O(3) quantum rotors on the trellis lattice

Each site of the infinite trellis lattice (the 3.3.3.4.4 tiling, of ladders joined by zigzag bonds) has a unit vector n with 3 components, whose squared angular momentum L² has levels l(l + 1). A site has 2 leg bonds, 1 rung bond and 2 zigzag bonds.
H = ½ Σ L_i² − 4 Σ_leg n_i·n_j − Σ_rung n_i·n_j − 4 Σ_zigzag n_i·n_j.
Bound the ground-state energy per site, e.

Bounds are rounded outwards (lower ones down, upper ones up). Gaps come from the printed bounds.

Write the coupling as −(17/2)n·γn, where the matrix γ has 4/17 on leg bonds, 1/17 on rung bonds and 4/17 on zigzag bonds. Then −1 ≤ γ ≤ 1, and dropping L² gives e ≥ −17/2. Next give each bond the share |γ_ij| of its ends' kinetic energy. Its ground state is rotation invariant, and there it is |γ_ij| times the pendulum L² − 17 cos θ, with cos θ = n_i·n_j, which is tridiagonal on the zonal harmonics C_l, since cos θ C_l = ((l + 1)C_(l+1) + l C_(l−1))/(2l + 1). Its off-diagonal entries are negative, so putting any positive numbers in place of the C_l bounds it by the least ratio of a row's value to its C_l. Successive ratios C_l/C_(l−1) = 0.687, 0.48, 0.344, 0.257, 0.239, 1, 1, … give at least −11.7. The shares add up to ½ per site, so e ≥ −5.850.

Completing a square gives L_i² ≥ div F_i − F_i² for any tangent field F_i. For a matrix B = b(γ), let F_i be the part of (Bn)_i tangent to the sphere, and s = n_i·(Bn)_i. Then L_i² ≥ 2(B_ii − s) + s² − (Bn)_i², and s² − 2s ≥ −1. What is left of H is a quadratic form in unit vectors, which its extreme eigenvalue bounds, so
e ≥ tr b − 1/2 − ½ max(b² + 17γ),
with the trace taken per site and the maximum over −1 ≤ γ ≤ 1. Closed walks, with steps u = 4/17, v = 1/17 and w = 4/17, give tr γ² = 2u² + v² + 2w² = 65/289, tr γ³ = 6uw² = 384/4913, tr γ⁴ = 6u⁴ + 12u²v² + 24u²w² + v⁴ + 8v²w² + 6w⁴ = 33/289 and tr γ⁵ = 60u³w² + 40uv²w² + 40uw⁴ ≈ 0.0739, while tr γ = 0.
b = 3.19 − 2.66γ has tr b = 3.19 and b² + 17γ = 10.1761 + 0.0292γ + 7.0756γ² ≤ 17.281, so e ≥ −5.951.
b = 4.08 − 2.48γ − 1.38γ² has tr b ≈ 3.76962 and b² + 17γ = 16.6464 − 3.2368γ − 5.1104γ² + 6.8448γ³ + 1.9044γ⁴ ≤ 17.049, so e ≥ −5.255.
b = 4.12 − 2.18γ − 1.12γ² − 0.65γ³ has tr b ≈ 3.81729 and b² + 17γ = 16.9744 − 0.9632γ − 4.4764γ² − 0.4728γ³ + 4.0884γ⁴ + 1.456γ⁵ + 0.4225γ⁶ ≤ 17.029, so e ≥ −5.198.
The spherical model's b = √(17 − 17γ) has tr b ≥ 3.9310 by Gauss quadrature, so e ≥ −5.069, which is the spin-wave energy less 1/2.

From above, independent rotors with |ψ|² = exp(κ cos θ) have ⟨cos θ⟩ = m(κ) = coth κ − 1/κ and energy ¼κm − (17/2)m². At κ = 7.7, m = 0.8701 and e ≤ −4.760. If |ψ|² is the distribution of the directions of correlated Gaussian vectors, the bound is only −3.839.

The table collects the lower bounds, by the degree of b. Gaps to −4.760 are relative to the best trial state's zero-point energy, −4.760 + 17/2 = 3.740.
method | e ≥ | gap | seconds
single bonds | −5.850 | 29% | –
degree 1 | −5.951 | 32% | 0.005
degree 2 | −5.255 | 13% | 0.02
degree 3 | −5.198 | 12% | 0.02
degree 5 | −5.119 | 9.6% | 0.02
degree 8 | −5.082 | 8.6% | 0.1
square root | −5.069 | 8.3% | 0.1
So −5.069 ≤ e ≤ −4.760. Second-order perturbation theory gives −(16 + 1/2 × 1 + 16)/6 ≈ −5.417, below the proved floor. Spin waves give −17/2 + 3.931 ≈ −4.57, above a trial state.

With N components, the coupling scaled as N(N − 1), and the better lower bound's gap relative to the size of the upper bound:
N | factor | e ≥ (bonds) | e ≥ (square root) | e ≤ | state | gap
2 | 1/3 | −2.027 | −1.824 | −1.703 | product | 7.1%
5 | 10/3 | −18.96 | −15.98 | −15.05 | product | 6.2%
9 | 12 | −67.03 | −55.54 | −52.43 | product | 5.9%
16 | 40 | −221.63 | −181.67 | −173.49 | Gaussian | 4.7%
32 | 496/3 | −910.15 | −742.01 | −725.36 | Gaussian | 2.3%